Handy–Bessis bounds for the asymmetric double well exp(4x) − 5 exp(3x) + 0.5 exp(2x) − 15 exp(−2x) + 2 exp(−3x)

A particle on the whole line has H = ½p² + V, with V = exp(4x) − 5 exp(3x) + 0.5 exp(2x) − 15 exp(−2x) + 2 exp(−3x) and ħ = m = 1. Bound the lowest level, E₀.

Bounds, including derived ones, are rounded outwards (lower ones down, upper ones up). Widths and widening factors come from the printed numbers.

In z = eˣ the potential is z⁴ − 5z³ + 0.5z² − 15z⁻² + 2z⁻³, and a prime is d/dx = z d/dz. The lowest state has no node, so μₜ = ∫zᵗψ dx are the moments of a positive measure. For a test function h, (H − E)h = R with
  R = −0.5h″ + (z⁴ − 5z³ + 0.5z² − 15z⁻² + 2z⁻³ − E)h.
At E = E₀, ∫Rψ dx = 0. Taking h = zᵗ for any integer t gives
  μₜ₊₄ − 5μₜ₊₃ + 0.5μₜ₊₂ − [0.5t² + E]μₜ − 15μₜ₋₂ + 2μₜ₋₃ = 0
With μ₀ = 1, in terms of E, μ₁, μ₋₁, μ₂, μ₋₂, μ₃ and μ₋₃,
  μ₄ = E − 0.5μ₂ + 15μ₋₂ + 5μ₃ − 2μ₋₃
  μ₋₄ = −0.25μ₁ + 0.25μ₋₁ + 0.5Eμ₋₁ + 2.5μ₂ − 0.5μ₃ + 7.5μ₋₃
  μ₅ = 5E + 0.5μ₁ + Eμ₁ + 15μ₋₁ − 2.5μ₂ + 73μ₋₂ + 24.5μ₃ − 10μ₋₃
  μ₋₅ = −0.25 + 0.625μ₁ + 1.875μ₋₁ + 3.75Eμ₋₁ + 18.25μ₂ + μ₋₂ + 0.5Eμ₋₂ − 3.75μ₃ + 56.25μ₋₃

Their Hankel matrix must be positive, also when weighted by z. Where that fails, some h has R > 0, which the integral above forbids at E₀. At E = −119,
  h = 10000z² − 9000z + 2723 − 282z⁻¹ + z⁻³
  h″ = 40000z² − 9000z − 282z⁻¹ + 9z⁻³
  R = 10000z⁶ − 59000z⁵ + 52723z⁴ − 18397z³ + 1172771.5z² − 1066640z + 174032 + 121583.5z⁻¹ − 58845z⁻² + 9790.5z⁻³ − 564z⁻⁴ − 15z⁻⁵ + 2z⁻⁶
R is positive for z > 0, with minimum 14 at z ≈ 0.199. As h > 0 too, the local energy E + R/h exceeds E, and E₀ > −119 (Barta).
At E = −105,
  h = 10000z³ − 4000z² − 6400z + 5957.5 − 2071z⁻¹ + 355z⁻² − 30z⁻³ + z⁻⁴
  h″ = 90000z³ − 16000z² − 6400z − 2071z⁻¹ + 1420z⁻² − 270z⁻³ + 16z⁻⁴
  R = 10000z⁷ − 54000z⁶ + 18600z⁵ + 35957.5z⁴ + 969941.5z³ − 398311.25z² − 821640.5z + 705866 − 128439.5z⁻¹ − 65597z⁻² + 39965z⁻³ − 9370z⁻⁴ + 1160z⁻⁵ − 75z⁻⁶ + 2z⁻⁷
R is positive for z > 0, with minimum 0.28 at z ≈ 0.254. Here h changes sign at z ≈ 0.141 and 0.289. Kept only where h < 0, so that hR < 0, the test function is a trial state of energy below E, so E₀ < −105.
The table has the best bounds found as more moments are used, each with an exactly checked h. Diagonalization guides the search for E. The interval's width is relative to the first excitation energy, E₁ − E₀ ≈ 24.5.

moments | matrix size | E₀ | width | seconds
z⁻⁴ to z⁴ | 5 | ≥ −126 | — | 0.03
z⁻⁵ to z⁵ | 6 | ≥ −125 | — | 0.04
z⁻⁶ to z⁶ | 7 | ≥ −116.6 | — | 0.05
z⁻⁷ to z⁷ | 8 | [−116.4, −106] | 0.42 | 0.07
z⁻⁸ to z⁸ | 9 | [−113.5, −108.2] | 0.22 | 0.08
z⁻¹⁰ to z¹⁰ | 11 | [−112.5, −111.28] | 0.050 | 0.1
z⁻¹² to z¹² | 13 | [−111.82, −111.57] | 0.010 | 0.2
z⁻¹⁴ to z¹⁴ | 15 | [−111.720, −111.63] | 0.0037 | 0.2
z⁻¹⁶ to z¹⁶ | 17 | [−111.710, −111.686] | 9.8×10⁻⁴ | 0.3

With moments from z⁻¹⁰ to z¹⁰: leaving out the matrix weighted by z widens the interval to [−113.0, −110.6], by a factor of 2.0.

E₀ is concave in the coefficient of z³ in V, with slope ⟨z³⟩. The same method gives E₀ ≥ −213.971 at −7 and E₀ ≥ −111.687 at −3. The chords to E₀ ≤ −111.686 at −5 put ⟨z³⟩ in [−1, 52], and diagonalization gives 0.010.

Let E* be the lowest level for V = exp(4x) − 5 exp(3x) + 0.25 exp(2x) − 15 exp(−2x) + 2 exp(−3x). With test functions h,
  R = −0.5h″ + (z⁴ − 5z³ + 0.25z² − 15z⁻² + 2z⁻³ − E)h
  μₜ₊₄ − 5μₜ₊₃ + 0.25μₜ₊₂ − [0.5t² + E]μₜ − 15μₜ₋₂ + 2μₜ₋₃ = 0
  μ₄ = E − 0.25μ₂ + 15μ₋₂ + 5μ₃ − 2μ₋₃
  μ₋₄ = −0.125μ₁ + 0.25μ₋₁ + 0.5Eμ₋₁ + 2.5μ₂ − 0.5μ₃ + 7.5μ₋₃
  μ₅ = 5E + 0.5μ₁ + Eμ₁ + 15μ₋₁ − 1.25μ₂ + 73μ₋₂ + 24.75μ₃ − 10μ₋₃
At E = −119,
  h = 10000z² − 9000z + 2723 − 282z⁻¹ + z⁻³
  h″ = 40000z² − 9000z − 282z⁻¹ + 9z⁻³
  R = 10000z⁶ − 59000z⁵ + 50223z⁴ − 16147z³ + 1172090.75z² − 1066569.5z + 174032 + 121583.25z⁻¹ − 58845z⁻² + 9790.5z⁻³ − 564z⁻⁴ − 15z⁻⁵ + 2z⁻⁶
R is positive for z > 0, with minimum 13 at z ≈ 0.199. Also h > 0, so E* > −119.
At E = −105,
  h = 10000z³ − 4000z² − 6400z + 5957.5 − 2071z⁻¹ + 355z⁻² − 30z⁻³ + z⁻⁴
  h″ = 90000z³ − 16000z² − 6400z − 2071z⁻¹ + 1420z⁻² − 270z⁻³ + 16z⁻⁴
  R = 10000z⁷ − 54000z⁶ + 16100z⁵ + 36957.5z⁴ + 971541.5z³ − 399800.625z² − 821122.75z + 705777.25 − 128432z⁻¹ − 65597.25z⁻² + 39965z⁻³ − 9370z⁻⁴ + 1160z⁻⁵ − 75z⁻⁶ + 2z⁻⁷
R is positive for z > 0, with minimum 0.34 at z ≈ 0.254. Here h changes sign at z ≈ 0.141 and 0.289, so E* < −105.
Moments from z⁻¹⁶ to z¹⁶ put E* in [−111.722, −111.698], and E* − E₀ in [−0.036, 0.012].